Certifying the spin gap of a C₁₂H₁₂ hydrocarbon with one square in the Hubbard model

The molecule is C₁₂H₁₂, with the SMILES C=CC=CC(=C)C=CC1=CC=C1. Its 12 carbons, numbered in that order, have one π orbital each, and the 12 bonds are 1–2–3–4–5–6, 7–8–9–10–11–12, 5–7 and 9–12. The Hamiltonian is H = −t Σ hᵢⱼ + U Σ nᵢ↑nᵢ↓, where hᵢⱼ = Σσ (c†ᵢσ cⱼσ + h.c.) hops along a bond. Here t = 1 and U = 1, so energies are in units of t.

For 12 π electrons in this finite lattice model, E(S) is the lowest energy with total spin S. Which spin lies lowest, and by how much?

Bounds are rounded outwards (lower ones down, upper ones up). Gaps and ratios come from the rounded numbers.

The Hückel levels are ±2.212, ±1.946, ±1.482, ±0.950, ±0.467 and 0 (twice), so 12 free electrons leave an open shell, with two in the two orbitals at 0. That level is spanned by |6⟩ − |7⟩ + |9⟩ − |11⟩ and |10⟩ − |12⟩, which share no atom. Atoms 1, 3, 5, 8, 10 and 12 form one sublattice, against six in the other, so Lieb's theorem gives S = 0, but not the size of the gap. The table has the first four of the seven possible spins.

S | multiplets | free electrons | E(S) ≤ (Lanczos vector)
0 | 226,512 | −14.11 | −11.5581
1 | 382,239 | −14.11 | −11.5288
2 | 196,625 | −13.18 | −10.7958
3 | 44,044 | −11.28 | −9.2581

The trial states suggest Δ = E(1) − E(0) ≈ 0.0293, but a positive lower bound on Δ needs a lower bound on E(1) above −11.5581. We minimize ⟨H⟩ over moments for which ⟨A†B⟩ is a positive semidefinite matrix, and verify the dual solution in interval arithmetic. The sector enters as ⟨A†Z⟩ = 0 for Z = Σnᵢ − 12 and the total Sᶻ − S and S⁺, which annihilate a multiplet's top state. Moments are averaged over particle–hole conjugation and the symmetry (10↔12). Rung 0 draws A and B from 1, cᵢσ, nᵢ, nᵢ↑nᵢ↓, cᵢ↑cᵢ↓ and the spins Sᵢ, and each later rung adds a family, all together with adjoints, spin-rotated images and i ↔ j.

rung | added | moments | seconds | E(0) ≥ | E(1) ≥ | Δ ≥ | Δ ≤
0 | – | 265 and 469 | 0.5 | −14.1148 | −14.1148 | −2.5567 | 2.5860
1 | nᵢ↓cᵢ↑ on the 12 atoms | 346 and 636 | 0.7 | −11.9070 | −11.7395 | −0.1814 | 0.3782
2 | Sᶻᵢcⱼ↑ + S⁻ᵢcⱼ↓ on the 12 bonds | 614 and 1206 | 2.3 | −11.6867 | −11.6224 | −0.0643 | 0.1579
3 | Sᶻᵢcₖ↑ + S⁻ᵢcₖ↓ on the 12 pairs i, k two bonds apart | 1074 and 2167 | 10 | −11.6347 | −11.5781 | −0.0200 | 0.1059
4 | c†ⱼ↓cᵢ↑cᵢ↓ on the 12 bonds | 1634 and 3333 | 30 | −11.6311 | −11.5736 | −0.0155 | 0.1023
5 | c†ᵢσ cⱼσ′ and cᵢσ cⱼσ′ on the 12 bonds | 1917 and 4000 | 56 | −11.6190 | −11.5627 | −0.0046 | 0.0902

No rung proves Δ > 0: the last leaves 0.0339 between the bounds on E(1), which is 1.2 times the expected gap. The differences of each rung's two lower bounds, 0.1675, 0.0643, 0.0566, 0.0575 and 0.0563 from rung 1 on, are only estimates. At rung 3, a rotation-invariant mixture with only ⟨S²⟩ ≥ 2 has 1074 moments and gives E(1) ≥ −11.6349, a loss of 0.0568. Keeping Sᶻ = 1 but dropping the condition on S⁺ gives −11.5783, a loss of 0.0002.

Some uncertified moments at rung 5, beside the symmetry-averaged trial states', are:

moment | S = 0, optimum | S = 0, trial | S = 1, optimum | S = 1, trial
⟨Sᶻ₁⟩ | 0.000 | 0.000 | −0.001 | −0.010
⟨Sᶻ₂⟩ | 0.000 | 0.000 | 0.003 | 0.003
⟨Sᶻ₃⟩ | 0.000 | 0.000 | −0.005 | −0.012
⟨Sᶻ₄⟩ | 0.000 | 0.000 | 0.010 | 0.008
⟨Sᶻ₅⟩ | 0.000 | 0.000 | −0.016 | −0.021
⟨Sᶻ₆⟩ | 0.000 | 0.000 | 0.155 | 0.154
⟨Sᶻ₇⟩ | 0.000 | 0.000 | 0.132 | 0.142
⟨Sᶻ₈⟩ | 0.000 | 0.000 | −0.021 | −0.026
⟨h₁₂⟩ | 1.702 | 1.712 | 1.695 | 1.712
⟨h₂₃⟩ | 0.944 | 0.935 | 0.951 | 0.935
⟨h₃₄⟩ | 1.567 | 1.579 | 1.558 | 1.579
⟨h₄₅⟩ | 0.868 | 0.850 | 0.871 | 0.850
⟨h₅₆⟩ | 1.412 | 1.447 | 1.403 | 1.432
⟨h₅₇⟩ | 0.983 | 0.960 | 0.985 | 0.975
⟨h₇₈⟩ | 1.347 | 1.352 | 1.323 | 1.327
⟨h₈₉⟩ | 1.199 | 1.196 | 1.219 | 1.221
electrons per orbital at −0.950 | 1.976 | 1.973 | 1.975 | 1.976
electrons per orbital at −0.467 | 1.945 | 1.952 | 1.928 | 1.953
electrons per orbital at 0.000 | 1.000 | 1.000 | 1.000 | 1.000
electrons per orbital at 0.467 | 0.055 | 0.048 | 0.072 | 0.047

For other values of U the first rungs give these lower bounds on Δ.

U | E(0) ≤ | E(1) ≤ | difference | rung 1 | rung 2 | rung 3
2 | −9.496 | −9.402 | 0.094 | −0.485 | −0.154 | −0.055
4 | −6.646 | −6.443 | 0.203 | −0.852 | −0.279 | −0.093
8 | −3.909 | −3.720 | 0.189 | −0.851 | −0.296 | −0.061
16 | −2.069 | −1.963 | 0.106 | −0.548 | −0.196 | −0.014